Certifying the spin gap of the anion of tetramethyleneethane in the Hubbard model

The neutral parent is C₆H₈, with the SMILES [CH2]C(=C)C([CH2])=C. Its six carbons, numbered in that order, have one π orbital each, and the five bonds are 1–2–3, 4–5, 2–4 and 4–6. The Hamiltonian is H = −t Σ hᵢⱼ + U Σ nᵢ↑nᵢ↓, where hᵢⱼ = Σσ (c†ᵢσ cⱼσ + h.c.) hops along a bond. Here t = 1 and U = 2, so energies are in units of t.

For seven π electrons in this finite lattice model, E(S) is the lowest energy with total spin S. Which spin lies lowest, and by how much?

Bounds are rounded outwards (lower ones down, upper ones up, after a tiny safety margin that can shift even round values). Gaps and percentages come from the rounded numbers.

The Hückel levels are ±2, ±1 and 0 (twice), so seven free electrons leave an open shell, with three in the two orbitals at 0. That level is spanned by |1⟩ − |3⟩ and |5⟩ − |6⟩, which share no atom.

S | multiplets | free electrons | E(S) ≤ (numerical eigenvector)
1/2 | 210 | −6.00 | −2.448
3/2 | 84 | −5.00 | −2.040
5/2 | 6 | −2.00 | 0.001

The trial states suggest Δ = E(3/2) − E(1/2) ≈ 0.408, but a positive lower bound on Δ needs a lower bound on E(3/2) above −2.448. We minimize ⟨H⟩ over moments for which ⟨A†B⟩ is a positive semidefinite matrix, and verify the dual solution in interval arithmetic. The sector enters as ⟨A†Z⟩ = 0 for Z = Σnᵢ − 7 and the total Sᶻ − S and S⁺, which annihilate a multiplet's top state. Operators that lead to an impossible sector are set to annihilate the state. Moments are averaged over the eight permutations of the atoms that preserve H. Rung 0 draws A and B from 1, cᵢσ, nᵢ, nᵢ↑nᵢ↓, cᵢ↑cᵢ↓ and the spins Sᵢ, and each later rung adds a family, all together with adjoints, spin-rotated images and i ↔ j.

rung | added | moments | seconds | E(1/2) ≥ | E(3/2) ≥ | Δ ≥ | Δ ≤
0 | – | 62 and 62 | 0.3 | −4.001 | −3.001 | −0.553 | 1.961
1 | nᵢ↓cᵢ↑ on the 6 atoms | 86 and 86 | 0.3 | −2.785 | −2.182 | 0.266 | 0.745
2 | Sᶻᵢcⱼ↑ + S⁻ᵢcⱼ↓ on the 5 bonds | 140 and 140 | 0.4 | −2.644 | −2.078 | 0.370 | 0.604
3 | Sᶻᵢcₖ↑ + S⁻ᵢcₖ↓ on the 6 pairs i, k two bonds apart | 232 and 232 | 0.9 | −2.552 | −2.060 | 0.388 | 0.512
4 | c†c and cc on all 15 pairs (the D, Q and G conditions) | 343 and 343 | 2.7 | −2.495 | −2.041 | 0.407 | 0.455
5 | nᵢcⱼ↑ on the 5 bonds | 406 and 406 | 3.5 | −2.491 | −2.041 | 0.407 | 0.451
6 | c†ⱼ↓cᵢ↑cᵢ↓ on the 5 bonds | 477 and 477 | 4.0 | −2.474 | −2.041 | 0.407 | 0.434
7 | the spin-½ parts of c†cc, one factor per atom, on the 6 connected triples | 713 and 713 | 14 | −2.460 | −2.041 | 0.407 | 0.420

Rung 1 is the first to prove Δ > 0, and the last bracket is 3.2% as wide as the expected gap. For the other spins, a certified diagonalization gives E(5/2) ≥ −0.001. So the ground state is a doublet, and these bounds put every other spin at least 0.407 higher. Here the sectors are small enough for verified Cholesky factorizations of H − E. With the numerical eigenvectors they give −2.4488 ≤ E(1/2) ≤ −2.4487 and −2.0404 ≤ E(3/2) ≤ −2.0403, so 0.4083 ≤ Δ ≤ 0.4085. The differences of each rung's two lower bounds, 0.603, 0.566, 0.492, 0.454, 0.450, 0.433 and 0.419 from rung 1 on, are only estimates. At rung 7, a rotation-invariant mixture with only ⟨S²⟩ ≥ 15/4 has 321 moments and gives E(3/2) ≥ −2.052, a loss of 0.011. Keeping Sᶻ = 3/2 but dropping the condition on S⁺ gives −2.041, with no loss at these digits.

Some uncertified moments at rung 7, beside the symmetry-averaged trial states', are:

moment | S = 1/2, optimum | S = 1/2, trial | S = 3/2, optimum | S = 3/2, trial
⟨Sᶻ₁⟩ | 0.139 | 0.140 | 0.360 | 0.360
⟨Sᶻ₂⟩ | −0.029 | −0.031 | 0.030 | 0.030
⟨h₁₂⟩ | 1.218 | 1.226 | 0.941 | 0.941
⟨h₂₄⟩ | 0.701 | 0.686 | 1.034 | 1.034
electrons per orbital at −2.000 | 1.965 | 1.965 | 1.975 | 1.975
electrons per orbital at −1.000 | 1.918 | 1.917 | 1.963 | 1.963
electrons per orbital at 0.000 | 1.450 | 1.458 | 1.000 | 1.000
electrons per orbital at 1.000 | 0.160 | 0.144 | 1.010 | 1.010
electrons per orbital at 2.000 | 0.058 | 0.057 | 0.052 | 0.052

For other values of U the first rungs give these lower bounds on Δ.

U | E(1/2) ≤ | E(3/2) ≤ | difference | rung 1 | rung 2 | rung 3 | rung 4 | rung 5 | rung 6 | rung 7
1 | −4.115 | −3.468 | 0.647 | 0.606 | 0.636 | 0.641 | 0.646 | 0.646 | 0.646 | 0.646
4 | 0.394 | 0.555 | 0.161 | −0.176 | 0.060 | 0.102 | 0.160 | 0.160 | 0.160 | 0.160
8 | 5.116 | 5.142 | 0.026 | −0.574 | −0.158 | −0.091 | 0.024 | 0.024 | 0.025 | 0.025
16 | 13.553 | 13.544 | −0.009 | −0.784 | −0.269 | −0.183 | −0.019 | −0.011 | −0.010 | −0.010